The monomer–dimer gas on a three-dimensional net with coordination 3, 5 and 6

The infinite net has sites A, B, C and D in each cell (r₁,r₂,r₃). The bonds are A–B, A–B(−1,0,0), A–C(0,−1,0), A–D, A–D(0,0,−1), B–C, C–D, C–D(1,0,0), C–D(0,0,−1), C–D(1,0,−1) and their translates, where a bare letter means cell 0. Dimers cover bonds, no two sharing a site, with activity z = 1. Bound the pressure p = lim (ln Z)/N per site.

Bounds are rounded outwards (lower ones down, upper ones up). Gaps and percentages come from the printed numbers.

By Heilmann–Lieb the matching polynomial's roots are real, with squares x ≤ 4(6 − 1) = 20. So p is the mean of g(x) = ½ ln(1 + x), whose derivatives alternate in sign. By Godsil, ⟨xᵏ⟩ counts closed walks of length 2k on the tree of self-avoiding paths.

From A, the paths of 1, 2, … steps number 5, 19, 88, 366, 1516, and the closed walks of 2, 4, … steps 5, 5² + 2×2 + 3×5 = 44, 5³ + 2×5×19 + 2×2² + 3×5² + 88 = 486, then 6068 and 81544.
From B, the paths of 1, 2, … steps number 3, 13, 58, 256, 1060, and the closed walks of 2, 4, … steps 3, 3² + 2×4 + 5 = 22, 3³ + 2×3×13 + 2×4² + 5² + 58 = 220, then 2586 and 33422.
From C, the paths of 1, 2, … steps number 6, 26, 114, 444, 1864, and the closed walks of 2, 4, … steps 6, 6² + 4 + 2 + 4×5 = 62, 6³ + 2×6×26 + 4² + 2² + 4×5² + 114 = 762, then 10186 and 143094.
From D, the paths of 1, 2, … steps number 6, 28, 112, 468, 1876, and the closed walks of 2, 4, … steps 6, 6² + 2×4 + 4×5 = 64, 6³ + 2×6×28 + 2×4² + 4×5² + 112 = 796, then 10688 and 150400.
With eight rings of 4 bonds per cell, the mean first departs from that on the tree of all non-reversing paths at k = 4: 7398 − 8×8/4 = 7382.

For k = 0, 1, …, the moments mₖ = ⟨xᵏ⟩ begin 1, 5, 48, 566, 7382, 102115, 1467540, 21660763. The means of (20 − x)xᵏ begin 15, 52, 394, 3938, 45525, 574760.

A Gauss, Radau or Lobatto rule replaces the spectrum by a few weighted nodes with the same moments up to order K, fixing none, one or both ends of x's range as nodes. The others are the roots of a polynomial that is orthogonal under the weight which vanishes at those ends. The rule integrates a Hermite interpolant of g, whose remainder has one sign, so rules with a node at 0 give lower bounds and the others upper bounds.
K = 1: Lobatto gives (3/4) g(0) + (1/4) g(20), so p ≥ 0.380.
   Gauss gives g(5), so p ≤ 0.896.
K = 2: Radau gives (23/48) g(0) + (25/48) g(48/5), so p ≥ 0.614.
   Radau gives (225/248) g(52/15) + (23/248) g(20) ≈ 0.6789 + 0.1412, so p ≤ 0.821.
K = 3: Lobatto gives 0.4069 g(0) + 0.5524 g(197/26) + (263/6460) g(20) ≈ 0 + 0.5936 + 0.0620, so p ≥ 0.655.
   Gauss, from the roots of 23x² − 326x + 526, gives 0.69951 g(1.8567) + 0.3005 g(12.32) ≈ 0.3671 + 0.3890, so p ≤ 0.757.
K = 4: Radau, from the roots of 263x² − 4871x + 16990, gives 0.3095 g(0) + 0.49677 g(4.6610) + 0.19369 g(13.860) ≈ 0 + 0.43060 + 0.26135, so p ≥ 0.691.
   Radau, from the roots of 1603x² − 19291x + 24770, gives 0.63106 g(1.462) + 0.35017 g(10.57) + 0.018772 g(20) ≈ 0.284 + 0.429 + 0.029, so p ≤ 0.742.
K = 5: Lobatto, from the roots of 24770x² − 407864x + 1214503, gives 0.2786 g(0) + 0.47656 g(3.903) + 0.23612 g(12.56) + 0.0086817 g(20) ≈ 0 + 0.3788 + 0.3078 + 0.0132, so p ≥ 0.699.
   Gauss, from the roots of 3506x³ − 79943x² + 439222x − 343242, gives 0.510105 g(0.93363) + 0.353577 g(7.1009) + 0.136318 g(14.767) ≈ 0.168 + 0.370 + 0.188, so p ≤ 0.726.
K = 6: Radau, from the roots of 343242x³ − 9320690x² + 70673717x − 130128064, gives 0.22960 g(0) + 0.41358 g(2.718) + 0.25566 g(9.086) + 0.10116 g(15.35) ≈ 0 + 0.272 + 0.295 + 0.141, so p ≥ 0.708.
   Radau, from the roots of 4511998x³ − 93774510x² + 455653903x − 301006276, gives 0.4692 g(0.7816) + 0.3568 g(6.172) + 0.1700 g(13.83) + 0.004038 g(20) ≈ 0.1355 + 0.3515 + 0.2292 + 0.0061, so p ≤ 0.723.

Gaps are relative to the last row's midpoint, p ≈ 0.715, and some odd K are skipped.
K | p ≥ | p ≤ | gap/p
6 | 0.708 | 0.723 | 2.1%
7 | 0.7103 | 0.7181 | 1.1%
8 | 0.7127 | 0.7170 | 0.60%
10 | 0.7140 | 0.7154 | 0.20%
12 | 0.71440 | 0.71485 | 0.063%
These rules and 12 exact moments took 4 s. The Mayer series begins 5/2 − 12 + 283/3 − 3691/4 ≈ −837.9, with growing terms. Over a range of z, K = 8 gives:
z | p ≥ | p ≤
1/4 | 0.338659 | 0.338725
1/2 | 0.50685 | 0.50757
1 | 0.7127 | 0.7170
2 | 0.948 | 0.964
4 | 1.204 | 1.244
10 | 1.561 | 1.652

The covered share of the sites is ρ = ⟨zx/(1 + zx)⟩. Its derivatives in x alternate too, and the rules without the top node are Padé approximants. These are the first few.
ρ ≤ 5z/(1 + 5z) ≤ 0.8334
ρ ≥ 25z/(5 + 48z) ≥ 0.4716
ρ ≤ (115z + 526z²)/(23 + 326z + 526z²) ≤ 0.7326
ρ ≥ (1315z + 11731z²)/(263 + 4871z + 16990z²) ≥ 0.5896
ρ ≤ (17530z + 231427z² + 343242z³)/(3506 + 79943z + 439222z² + 343242z³) ≤ 0.6840
K = 12 gives 0.6486 ≤ ρ ≤ 0.6515. The Bethe approximation, which ignores rings, gives p ≈ 0.71357, and that lies 0.12% of p below the lower bound.